The Ising ferromagnet in a field on a two-dimensional net with coordination 2, 5 and 6, from its Lee–Yang zeros

The infinite net has sites A to E in each cell (r₁,r₂). The bonds are A–A(0,1), A–B, A–D, A–D(0,−1), B–C(−1,0), C–C(0,1), C–E, C–E(0,−1), D–D(0,1), D–E, D–E(0,−1), E–E(0,1) and their translates, where a bare letter means cell 0. Relative to all spins up, each bond of unlike spins has weight u = e^(−2βJ) = 3/5, and each down spin z = e^(−2βh) = 1/3. Bound p = lim (ln Z)/N per site.

Bounds are rounded outwards (lower ones down, upper ones up), and the table's gaps come from the printed numbers.

By Lee and Yang all zeros lie at z = e^(iθ), so p is the mean of g(x) = ½ ln(4/9 + (1/3)x) over x = 2 − 2cos θ in [0, 4], and g's derivatives alternate in sign. The cluster expansion p = Σ bₖzᵏ gives cₖ = ⟨cos kθ⟩ = −k bₖ, and then ⟨x⟩ = 2 − 2c₁, ⟨x²⟩ = 6 − 8c₁ + 2c₂, and so on.

A cell has one site of coordination 2, two sites of coordination 5 and two sites of coordination 6, twelve bonds, six triangles and eight four-rings. Expanding the density of down spins on Weitz's tree of self-avoiding walks gives, per cell of five sites:
5b₁ = u² + 2u⁵ + 2u⁶, so c₁ ≈ −0.1218
5b₂ = −(1/2)u⁴ + 2u⁵ − 2u⁷ + 2u⁸ + 4u⁹ + u¹⁰ − 4u¹¹ − 5u¹², so c₂ ≈ −0.03571
5b₃ = (1/3)u⁶ − 2u⁷ + 5u⁸ + 6u⁹ − 10u¹⁰ − 4u¹¹ + 13u¹² + 8u¹³ − 12u¹⁴ − (82/3)u¹⁵ − 14u¹⁶ + 20u¹⁷ + (56/3)u¹⁸, so c₃ ≈ −0.02811
5b₄ = (7/4)u⁸ + 2u⁹ − 9u¹⁰ + 6u¹¹ + 34u¹² − 20u¹³ − 59u¹⁴ + 22u¹⁵ + 69u¹⁶ − 16u¹⁷ − 124u¹⁸ − 96u¹⁹ + (177/2)u²⁰ + 214u²¹ + 80u²² − 112u²³ − (165/2)u²⁴, so c₄ ≈ −0.02793
5b₅ = −(9/5)u¹⁰ + 8u¹¹ + 25u¹² − 44u¹³ − 42u¹⁴ + 150u¹⁵ + 57u¹⁶ − 302u¹⁷ − 193u¹⁸ + 316u¹⁹ + 336u²⁰ − 376u²¹ − 695u²² + 242u²³ + 1300u²⁴ + (4372/5)u²⁵ − 752u²⁶ − 1528u²⁷ − 434u²⁸ + 660u²⁹ + (2002/5)u³⁰, so c₅ ≈ −0.01999
The next cₖ are about −0.0212, −0.0202, −0.0209.

For k = 0, 1, …, the moments mₖ = ⟨xᵏ⟩ begin 1, 175276/78125, then about 6.90270, 23.2806, 82.0318, 296.582. The means of (4 − x)xᵏ begin 137224/78125, then about 2.07143, 4.33016, 11.0908, 31.5452. These means, and the rules and series below, use the unrounded cₖ.

A Gauss, Radau or Lobatto rule replaces the spectrum by a few weighted nodes with the same moments up to order K, fixing none, one or both ends of x's range as nodes. The others are the roots of a polynomial that is orthogonal under the weight which vanishes at those ends. The rule integrates a Hermite interpolant of g, whose remainder has one sign, so rules with a node at 0 give lower bounds and the others upper bounds.
K = 1: Lobatto gives 0.4391 g(0) + 0.5609 g(4) ≈ −0.178 + 0.161, so p ≥ −0.017.
   Gauss gives g(2.2435), so p ≤ 0.088.
K = 2: Radau gives 0.2708 g(0) + 0.7292 g(3.077) ≈ −0.110 + 0.140, so p ≥ 0.030.
   Radau gives 0.6227 g(1.179) + 0.3773 g(4) ≈ −0.055 + 0.109, so p ≤ 0.054.
K = 3: Lobatto gives 0.1914 g(0) + 0.51892 g(2.0904) + 0.2897 g(4) ≈ −0.0776 + 0.0343 + 0.0833, so p ≥ 0.0400.
   Gauss, from the roots of x² − 4.16967x + 2.45209, gives 0.44235 g(0.7084) + 0.55765 g(3.4612) ≈ −0.08511 + 0.13073, so p ≤ 0.0457.
K = 4: Radau, from the roots of x² − 5.0924x + 5.2911, gives 0.145303 g(0) + 0.39653 g(1.4544) + 0.4582 g(3.638) ≈ −0.05892 − 0.01455 + 0.11571, so p ≥ 0.0422.
   Radau, from the roots of x² − 3.17077x + 1.27407, gives 0.33974 g(0.47211) + 0.428708 g(2.69866) + 0.23155 g(4) ≈ −0.08626 + 0.06337 + 0.06661, so p ≤ 0.0438.

Gaps are relative to the last row's midpoint, p ≈ 0.0430.
K | p ≥ | p ≤ | gap/p
5 | 0.04281 | 0.04323 | 0.98%
6 | 0.04296 | 0.04309 | 0.30%
7 | 0.043011 | 0.043046 | 0.081%
8 | 0.043024 | 0.043035 | 0.026%
These rules and 8 exact moments took 1 s. Up to K = 1 the lower rules don't beat the trivial p ≥ 0. The cluster expansion begins with about 0.04059 + 0.001984 + 0.0003471 + 8.622×10⁻⁵ ≈ 0.04301. Over a range of z, until the bounds grow wide, K = 8 gives:
z | p ≥ | p ≤
1/10 | 0.012365 | 0.012366
1/4 | 0.031735 | 0.031737
1/3 | 0.043024 | 0.043035
1/2 | 0.06697 | 0.06734
3/4 | 0.102 | 0.116

The magnetization is M = ⟨(8/9)/(4/9 + (1/3)x)⟩. That function's derivatives have the opposite signs, so the K = 8 rules swap sides and give 0.90778 ≤ M ≤ 0.90796. Using only |cₖ| ≤ 1 beyond order 8 would leave a gap of 1.6×10⁻⁵ in p, 1.5 times the one in the row K = 8.